The saturation field of the spin-½ Heisenberg J₁–J₃ chain

Each site n ∈ ℤ has a spin Sₙ of length ½ (ħ = 1), and

H = H₀ − h Sᶻ_total, with H₀ = Σₙ [Sₙ·Sₙ₊₁ − 0.5 Sₙ·Sₙ₊₃].

Bracket h_sat, the least h at which the polarized state is a ground state.

Bounds are rounded outwards (lower ones down, upper ones up), but values after ≈ are rounded to the nearest.

The polarized state has ⟨H₀⟩ = 1/4 − 0.5 × 1/4 = 0.125 per site. A magnon (one spin lowered by a step) of momentum k costs h + T(k), with T(k) = −0.5 + cos k − 0.5 cos 3k.

With u = cos k, h + T = h − 2u³ + 2.5u − 0.5. This is h at k = 0 and h − 1 at k = π. Over all k, the largest root in h occurs at k ≈ 0.723π. Below it a magnon lowers the energy, so h_sat ≥ h₁ = (9 + 5√15)/18 ≈ 1.575829.

For each spin let ν = ½ − Sᶻ and β = S⁺. Then, summing the quadratic form over sites, H = const + β†(h + T)β + V, with

V = Σₙ [νₙνₙ₊₁ − 0.5 νₙνₙ₊₃].

Magnons attract through νₙνₙ₊₃, so h₁ might not suffice.

From above, H is the sum of the translates of

K = (1/3) (S₁·S₂ + S₂·S₃ + S₃·S₄) − (1/2) S₁·S₄ − h[(1/4) (Sᶻ₁ + Sᶻ₂ + Sᶻ₃ + Sᶻ₄)],

whose polarized state lies below all its states with 1, 2, 3 and 4 magnons beyond h ≈ 2.1284, 1.264, 0.709 and 0.000, so h_sat ≤ 2.129. Adding to K the best terms that cancel between translates gives 1.57583.

So 1.57582 ≤ h_sat ≤ 1.57583, which is within 0.00001 of h₁. The upper bound comes from K with the best terms added, by a separate certificate that is not printed.

With coupling g on Sₙ·Sₙ₊₃, the cluster S₁…S₆ confirms each h₁ as h_sat to 0.00001:

g | h₁ | reached at
−0.25 | (27 + 7√21)/36 ≈ 1.6411 | k ≈ 0.777π
−0.75 | (9 + 13√13)/36 ≈ 1.5520 | k ≈ 0.705π
−1 | 8√3/9 ≈ 1.5396 | k ≈ 0.696π
−1.5 | (−9 + 11√11)/18 ≈ 1.5268 | k ≈ 0.686π
−2 | (−18 + 7√42)/18 ≈ 1.5203 | k ≈ 0.682π